Sturmian bounds for H₁₇¹⁶⁺ as a capped octagonal prism

Nuclei 1–8 (charge 1) are at height z = 0.2, 0.65 from the z axis, at azimuths 0°, 45°, …, 315°; nuclei 9–16 (charge 1) are at height z = −0.2, 0.65 from the z axis, at azimuths 0°, 45°, …, 315°; nucleus 17 (charge 1) is at (0,0,0.5). They are held fixed. An electron in ℝ³, at distances r₁, …, r₁₇ from them, has H = −½Δ − 1/r₁ − … − 1/r₁₇ in atomic units. We enclose its ground energy E.

Certified bounds are rounded outwards (lower ones down, upper ones up), and the ratios Mv/v up for E's lower bound and down for its upper one. Gaps and percentages of −E come from the printed bounds.

The point group C₈v makes the sites within {1–8} and {9–16} equivalent. The table gives the distances Rᵢⱼ, the potential of the other charges Zⱼ, and ⟨H⟩ (rounded up) in each nucleus's own 1s orbital. Distances, overlaps and matrices are shown rounded, but used unrounded.
site | to 1–8 | to 9–16 | to 17 | Σ Zⱼ/Rᵢⱼ | 1s energy
1 | 0.497 (×2), 0.919 (×2), 1.20 (×2), 1.3 | 0.4, 0.638 (×2), 1.002 (×2), 1.27 (×2), 1.36 | 0.716 | 20.0 | −12.6
9 | 0.4, 0.638 (×2), 1.002 (×2), 1.27 (×2), 1.36 | 0.497 (×2), 0.919 (×2), 1.20 (×2), 1.3 | 0.955 | 19.6 | −12.5
17 | 0.716 (×8) | 0.955 (×8) | – | 19.5 | −13.0
Site 17 gives E ≤ −13.0, and merging all 17 units of charge gives E ≥ −144.5.

In the inner product of −½Δ + k²/2, k/rᵢ = Σₙ Pᵢₙ/n, where Pᵢₙ projects on the n² Sturmians of shell n about site i (hydrogen orbitals, all with exponent k). So H ≥ −k²/2 exactly when K = Σ ZᵢPᵢₙ/n is at most k (Birman–Schwinger). Past shell N, replacing 1/n by 1/(N+1) raises K and gives a lower bound on E, while replacing it by 0 gives an upper bound. As Σₙ Pᵢₙ = 1, either leaves a finite matrix.

For N = 1, K ≤ 8.5 + ½Σ ZᵢPᵢ₁, and that sum's nonzero eigenvalues are those of Mᵢⱼ = S(Rᵢⱼ)Zⱼ, with the overlap S(R) = (1+kR)e^(−kR). For a positive v, the top one lies between the least and greatest (Mv)ᵢ/vᵢ (Collatz–Wielandt). At k = 9.3, S(0.4) = 0.114, S(0.497) = 0.055, S(0.638) = 0.018, S(0.716) = 0.0098, S(0.919) = 0.0019, S(0.955) = 0.0014, S(1.002) = 0.00092 and the rest are under 0.0005. Here are M, with its columns summed over equivalent sites, and a v:
M | 1–8 | 9–16 | 17 | v | Mv/v
1 | 1.114 | 0.153 | 0.010 | 1 | 1.278
9 | 0.153 | 1.114 | 0.001 | 1 | 1.269
17 | 0.079 | 0.011 | 1 | 1 | 1.090
So K ≤ 8.5 + 1.278/2 ≤ 9.3, and E ≥ −43.245.
For the upper bound, K ≥ Σ ZᵢPᵢ₁. At k = 3.8, S(0.4) = 0.551, S(0.497) = 0.436, S(0.638) = 0.303, S(0.716) = 0.245, S(0.919) = 0.137, S(0.955) = 0.123, S(1.002) = 0.107, S(1.20) = 0.058, S(1.27) = 0.047, S(1.3) = 0.042 and S(1.36) = 0.035. Here are M, with its columns summed over equivalent sites, and a v:
M | 1–8 | 9–16 | 17 | v | Mv/v
1 | 2.305 | 1.500 | 0.245 | 1 | 4.049
9 | 1.500 | 2.305 | 0.123 | 1 | 3.927
17 | 1.960 | 0.982 | 1 | 1 | 3.942
So K reaches 3.927 ≥ 3.8, and E ≤ −7.22.

More shells, with k tuned, give these bounds in interval arithmetic. Only functions invariant under C₈v are needed, as the ground state is positive.
N | functions | tail 17/(N+1) | lower | upper | gap/(−E) | time
1 | 3 | 17/2 | −41.9 | −7.5 | 161% | 20 ms
2 | 11 | 17/3 | −25.4 | −13.0 | 58% | 20 ms
3 | 26 | 17/4 | −22.1 | −17.5 | 22% | 20 ms
4 | 50 | 17/5 | −21.5 | −20.1 | 6.6% | 20 ms
6 | 133 | 17/7 | −21.365 | −21.275 | 0.42% | 40 ms
8 | 276 | 17/9 | −21.352 | −21.329 | 0.11% | 80 ms
12 | 816 | 17/13 | −21.3475 | −21.3419 | 0.026% | 0.8 s
16 | 1804 | 1 | −21.3463 | −21.3435 | 0.013% | 3.6 s
From N = 8 to 16 the gap falls like N^−3.0. The upper bound passes site 17's −13.0 by N = 3. An uncertified Ritz calculation in 546 Gaussians gives −21.3415, a weaker upper bound.

A cut only misprices the weight beyond it. Here, uncertified, are the N = 16 trial state's weights ⟨Pᵢₙ⟩ in percent, the Gaussians' ⟨1/rᵢ⟩ = −∂E/∂Zᵢ, and the same derivative of the N = 2 lower bound.
site | n=1 | 2 | 3 | 4 | 5 | n>5 | ⟨1/rᵢ⟩ | at N=2
1 | 8.0 | 23.9 | 31.6 | 23.0 | 10.1 | 3.4 | 1.47 | 2.28
9 | 6.8 | 21.8 | 31.4 | 24.9 | 11.5 | 3.6 | 1.41 | 2.24
17 | 11.4 | 33.5 | 38.1 | 14.9 | 1.3 | 0.8 | 1.70 | 2.07
So ⟨−½Δ⟩ ≈ −21.34 + 8×1.47 + 8×1.41 + 1.70 ≈ 3.4. Cutting only some sites from 12 shells to 2 drops the lower bound from −21.35 to −22.90 for {9–16} (7.3% of −E), −22.77 for {1–8} (6.7%) and −21.42 for {17} (0.33%).

Changing the charge of {1–8}, at N = 12:
charge | E
0.25 | [−12.8811, −12.8776]
0.5 | [−15.6188, −15.6151]
0.75 | [−18.4460, −18.4417]
1 | [−21.3475, −21.3419]
1.25 | [−24.3115, −24.3037]
1.5 | [−27.330, −27.318]
E is concave in it, with slope −8⟨1/r₁⟩. So the chords from 1 to 0.75 and 1.25 prove 1.4 ≤ ⟨1/r₁⟩ ≤ 1.49.